Replacing the long-range repulsion in a C₁₂H₈ hydrocarbon with one square and two hexagons by a short-range lower bound

The molecule is C₁₂H₈, with the SMILES C1=Cc2cc3ccccc3cc21. Its 12 carbons, numbered in that order, have one π orbital each, and the 14 bonds are 1–2–…–12, 1–12, 3–12 and 5–10. The Hamiltonian is H = −t Σ hᵢⱼ + U Σ nᵢ↑nᵢ↓ + Σ Vᵢⱼ(nᵢ − 1)(nⱼ − 1), where hᵢⱼ = Σσ (c†ᵢσ cⱼσ + h.c.) hops along a bond. Here t = 2.4 eV and U = 11.26 eV. The geometry is idealized as flat, with bonds of 1.4 Å and regular rings. The last sum has each pair of atoms once. At r Å apart, Vᵢⱼ is Ohno's form U/√(1 + (Ur/14.4)²) rounded to 0.01 eV, which at the shortest distances gives 7.59 eV at 1.40 Å, 6.11 eV at 1.98 Å and 5.25 eV at 2.425 Å.

E₀ is the lowest energy of this finite Pariser–Parr–Pople model with 12 π electrons. How much of the repulsion can a short-range model keep, while staying below it as an operator?

Bounds are rounded outwards (lower ones down, upper ones up), and the uniform repulsion W is rounded down. Errors come from the printed numbers.

Up to one-body terms the repulsion is ½Σᵢⱼ Vᵢⱼnᵢnⱼ, with Vᵢᵢ = U. Its rows for inequivalent atoms are:
atom 1: 11.26, 7.59, 6.11, 4.01, 3.37, 2.57, 2.20, 2.26, 2.75, 3.57, 4.81, 7.59
atom 3: 6.11, 7.59, 11.26, 7.59, 5.25, 3.67, 2.87, 2.77, 3.28, 4.68, 5.25, 7.59
atom 4: 4.01, 4.81, 7.59, 11.26, 7.59, 5.25, 3.67, 3.28, 3.67, 5.25, 4.68, 5.25
atom 5: 3.37, 3.57, 5.25, 7.59, 11.26, 7.59, 5.25, 4.68, 5.25, 7.59, 5.25, 4.68
atom 6: 2.57, 2.75, 3.67, 5.25, 7.59, 11.26, 7.59, 5.25, 4.68, 5.25, 3.67, 3.28
atom 7: 2.20, 2.26, 2.87, 3.67, 5.25, 7.59, 11.26, 7.59, 5.25, 4.68, 3.28, 2.77

Put xᵢ = nᵢ − 1, so that Σxᵢ = 0; all eigenvalues below are on such neutral vectors. If V − W is positive semidefinite on them, dropping ½x·(V − W)x can only lower the energy. This is Onsager's argument, and it leaves the repulsion W and a one-body potential. The simpler model's ground state, tried in the full H, also gives an upper bound. A uniform on-site W can be as large as V's least eigenvalue, 1.584 eV, whose charge pattern is (0.18, −0.18, 0.37, −0.29, 0.43, −0.20, 0.15, −0.15, 0.20, −0.43, 0.29, −0.37). With W = 1.58 eV, the dropped term's mean in H's numerical ground state is spread over V's eigenvectors as follows.

eigenvalue v | ⟨x²⟩ along it | ½(v − 1.58)⟨x²⟩
1.584 | 0.8640 | 0.002
1.915 | 0.7097 | 0.119
2.612 | 0.5710 | 0.295
2.715 | 0.5627 | 0.319
3.145 | 0.4959 | 0.388
3.926 | 0.5222 | 0.613
5.279 | 0.2372 | 0.439
6.652 | 0.2543 | 0.645
10.476 | 0.1812 | 0.806
11.151 | 0.1797 | 0.860
21.479 | 0.0680 | 0.677

A small semidefinite program then chooses, for each of three ranges, a W that is positive semidefinite on neutral vectors and makes that mean nearly least, and V − W ⪰ 0 is checked exactly after rounding. The table has one entry of each symmetry class where some W isn't 0.

atom or pair | V | W on-site | W up to one bond | W up to two bonds
1 | 11.26 | 2.79 | 4.75 | 7.29
3 | 11.26 | 0.35 | 3.42 | 6.54
4 | 11.26 | 3.57 | 4.42 | 5.53
5 | 11.26 | 0.24 | 4.08 | 4.64
6 | 11.26 | 3.02 | 3.38 | 5.87
7 | 11.26 | 1.61 | 5.57 | 7.23
1–2 | 7.59 | 0 | 1.57 | 3.78
1–12 | 7.59 | 0 | 0.98 | 3.88
3–4 | 7.59 | 0 | 1.11 | 2.51
3–12 | 7.59 | 0 | 0.66 | 3.19
4–5 | 7.59 | 0 | 1.28 | 2.10
5–6 | 7.59 | 0 | 0.98 | 1.90
5–10 | 7.59 | 0 | 1.43 | 1.34
6–7 | 7.59 | 0 | 1.47 | 3.00
7–8 | 7.59 | 0 | 2.38 | 3.80
1–3 | 6.11 | 0 | 0 | 2.50
1–11 | 4.81 | 0 | 0 | 0.59
3–5 | 5.25 | 0 | 0 | 0.34
3–11 | 5.25 | 0 | 0 | 0.64
4–6 | 5.25 | 0 | 0 | 0.74
4–10 | 5.25 | 0 | 0 | 0.28
5–7 | 5.25 | 0 | 0 | 0.38
5–9 | 5.25 | 0 | 0 | −0.02
6–8 | 5.25 | 0 | 0 | 0.97

Each interacting model's energy is certified by Barta's inequality in Lieb's cone of spin-reflection-positive states, in about 8.5 s. The best determinant found, which breaks spin symmetry with |n↑ − n↓| up to 0.45, gives −26.481 eV, which is 1.822 eV above the last row's upper bound. Errors are measured from that bound, as shares of this correlation energy.

W | largest eigenvalue of V − W | dropped term's mean in H's state | Σ⟨nᵢ↑nᵢ↓⟩ in the simpler model | E₀ ≥ | E₀ ≤ | lower bound's error
none (Hartree) | 21.48 | 8.832 | 3.00 | −38.879 | −26.181 | 580%
uniform on-site | 19.90 | 5.163 | 2.71 | −34.368 | −27.078 | 333%
on-site | 19.65 | 4.497 | 2.62 | −33.576 | −27.245 | 289%
up to one bond | 14.51 | 1.984 | 2.49 | −30.491 | −28.050 | 120%
up to two bonds | 6.75 | 0.721 | 2.37 | −29.060 | −28.265 | 42%
all of V | 0.00 | 0.000 | 2.32 | −28.304 | −28.303 | –

Cutting V off in the fluctuations x, while keeping the one-body potential, isn't safe. Taking U alone or U and the bonds' Vᵢⱼ as W leaves least eigenvalues of −9.68 and −11.87 eV in V − W, and gives energies of about −16.404 and −48.032 eV, the first of which is above E₀.